Counting the levels of a shifted logarithmic potential

In the continuum in three dimensions, H = −∇² + V(r) (ħ = 1, mass ½), with V(r) = 2 ln(1 + r). For E = 5.8, 5.3 and 4.6, limit the number N(ℓ) of levels below E with angular momentum ℓ, and the total Σ(2ℓ + 1)N(ℓ).

Limits and their constants are rounded outwards to the digits shown (lower ones down, upper ones up), before being turned into whole counts. The tables' limits and the percentages come from the printed numbers.

In t = ln r, N(ℓ) counts the levels of −d²/dt² − q below −λ², where λ = ℓ + ½ and q = r²(E − V). At E = 5.8, q = 5.8r² − 2r² ln(1 + r), which peaks at r ≈ 11 and vanishes at 17.2. As q ≤ 100.92 ≤ 10.5², only ℓ ≤ 9 can count (Hardy). Each nodal interval needs its own share of ∫q₊^p dt, where q₊ = max(q, 0) (Bargmann for p = 1, otherwise Glaser–Martin–Grosse–Thirring):
∫q₊ dt ≈ 133.201, times 1/2, gives N ≤ 66.61/λ
∫q₊² dt ≈ 9173.1, times 3/16, gives N ≤ 1720/λ³
∫q₊⁴ dt ≈ 6.4838×10⁷, times 945/8192, gives N ≤ 7480000/λ⁷
∫√q₊ dt ≈ 20.005, times 2/π, gives N ≤ 12.74, as V is monotonic (Calogero–Cohn)
Solvable wells in t, with y ∝ r^b, give both limits. Morse's c + A(2y − y²) has ⌈(√A − √(λ² − c))/|b| − ½⌉ levels. Pöschl and Teller's c + Ay/(1 + y)² has ⌈(√(A + b²/4) − 2√(λ² − c))/b − ½⌉ levels. A negative count means none. Interval arithmetic proves:
(a) Aimed at ℓ = 0, y = (r/10)^(3/2) allows q ≥ −1.84 + 95(2y − y²), so N ≥ ⌈5.997 − 2√(λ² + 1.84)/3⌉.
(b) Aimed at ℓ = 6, y = (r/9.3)⁴ allows q ≤ 31.64 + 344y/(1 + y)², so N ≤ ⌈4.164 − √(λ² − 31.64)/2⌉ for λ² > 31.64.
(c) Aimed at ℓ = 0, y = r/9 allows q ≤ 110(2y − y²), so N ≤ ⌈9.989 − λ⌉.
The table has the three integral limits that depend on λ, which are to be rounded down, and the lettered ones, which are to be rounded up. Then come the range that all the limits prove, Calogero and Cohn's included, and the true N from a validated node count.
ℓ | p=1 | p=2 | p=4 | (a) | (b) | (c) | proved | N
0 | 133.3 | 13800 | 958000000 | 5.03 | none | 9.49 | 6–10 | 6
1 | 44.5 | 510 | 438000 | 4.64 | none | 8.49 | 5–9 | 6
2 | 26.7 | 111 | 12300 | 4.10 | none | 7.49 | 5–8 | 5
3 | 19.1 | 40.2 | 1170 | 3.49 | none | 6.49 | 4–7 | 4
4 | 14.9 | 18.9 | 201 | 2.86 | none | 5.49 | 3–6 | 4
5 | 12.2 | 10.4 | 49.2 | 2.22 | none | 4.49 | 3–5 | 3
6 | 10.3 | 6.27 | 15.3 | 1.57 | 2.54 | 3.49 | 2–3 | 2
7 | 8.89 | 4.08 | 5.61 | 0.91 | 1.69 | 2.49 | 1–2 | 2
8 | 7.84 | 2.81 | 2.34 | 0.25 | 0.98 | 1.49 | 1 | 1
9 | 7.02 | 2.01 | 1.08 | −0.41 | 0.34 | 0.49 | 0–1 | 0
The total, 219, is bracketed by 6 + 15 + 25 + 28 + 27 + 33 + 26 + 15 + 17 = 192 and 10 + 27 + 40 + 49 + 54 + 55 + 39 + 30 + 17 + 19 = 340. For ℓ ≤ 9, Bargmann alone allows 1288, and all the integrals 601. Numerically, as λ rises from ½, N drops at λ ≈ 1.59, 3.25, 4.83, 6.36, 7.85 and 9.32. These have Σλ ≈ 33.20 and Σλ³ ≈ 1702, which are 50% and 99% of their Lieb–Thirring limits, 66.61 and 1720.

At E = 5.3, q = 5.3r² − 2r² ln(1 + r), which peaks at r ≈ 8.1 and vanishes at 13.2. As q ≤ 57.97 ≤ 8.5², only ℓ ≤ 7 can count. The integrals are about 76.010, 3007.9, 7016900 and 15.059, so N ≤ 38.01/λ, 564.0/λ³, 809500/λ⁷ and 9.59.
(a) Aimed at ℓ = 0, y = (r/8.1)^(3/2) allows q ≥ −1.23 + 59(2y − y²), so N ≥ ⌈4.620 − 2√(λ² + 1.23)/3⌉.
(b) Aimed at ℓ = 5, y = (r/7.3)⁴ allows q ≤ 19.77 + 180y/(1 + y)², so N ≤ ⌈2.892 − √(λ² − 19.77)/2⌉ for λ² > 19.77.
(c) Aimed at ℓ = 0, y = r/8.1 allows q ≤ 58(2y − y²), so N ≤ ⌈7.116 − λ⌉.
ℓ | p=1 | p=2 | p=4 | (a) | (b) | (c) | proved | N
0 | 76.1 | 4520 | 104000000 | 3.80 | none | 6.62 | 4–7 | 5
1 | 25.4 | 168 | 47400 | 3.37 | none | 5.62 | 4–6 | 4
2 | 15.3 | 36.1 | 1330 | 2.79 | none | 4.62 | 3–5 | 3
3 | 10.9 | 13.2 | 126 | 2.17 | none | 3.62 | 3–4 | 3
4 | 8.45 | 6.19 | 21.7 | 1.53 | 2.55 | 2.62 | 2–3 | 2
5 | 6.92 | 3.39 | 5.32 | 0.87 | 1.28 | 1.62 | 1–2 | 1
6 | 5.85 | 2.06 | 1.66 | 0.22 | 0.53 | 0.62 | 1 | 1
7 | 5.07 | 1.34 | 0.61 | −0.44 | −0.12 | −0.38 | 0 | 0
The total, 95, is bracketed by 4 + 12 + 15 + 21 + 18 + 11 + 13 = 94 and 7 + 18 + 25 + 28 + 27 + 22 + 13 = 140.

At E = 4.6, q = 4.6r² − 2r² ln(1 + r), which peaks at r ≈ 5.5 and vanishes at 8.97. As q ≤ 25.91 ≤ 5.5², only ℓ ≤ 4 can count. The integrals are about 33.594, 594.42, 277110 and 9.9563, so N ≤ 16.80/λ, 111.5/λ³, 31970/λ⁷ and 6.34.
(a) Aimed at ℓ = 0, y = (r/5.5)^(3/2) allows q ≥ −0.68 + 26(2y − y²), so N ≥ ⌈2.899 − 2√(λ² + 0.68)/3⌉.
(b) Aimed at ℓ = 3, y = (r/5)⁴ allows q ≤ 8.79 + 80y/(1 + y)², so N ≤ ⌈1.792 − √(λ² − 8.79)/2⌉ for λ² > 8.79.
(c) Aimed at ℓ = 0, y = (r/4)^(5/2) allows q ≤ 0.22 + 136y/(1 + y)², so N ≤ ⌈4.192 − 4√(λ² − 0.22)/5⌉.
ℓ | p=1 | p=2 | p=4 | (a) | (b) | (c) | proved | N
0 | 33.6 | 892 | 4100000 | 2.25 | none | 4.06 | 3–5 | 3
1 | 11.2 | 33.1 | 1880 | 1.75 | none | 3.06 | 2–4 | 2
2 | 6.72 | 7.14 | 52.4 | 1.14 | none | 2.23 | 2–3 | 2
3 | 4.80 | 2.61 | 4.97 | 0.50 | 0.87 | 1.42 | 1 | 1
4 | 3.74 | 1.23 | 0.86 | −0.16 | 0.10 | 0.62 | 0 | 0
The total, 26, is bracketed by 3 + 6 + 10 + 7 = 26 and 5 + 12 + 15 + 7 = 39.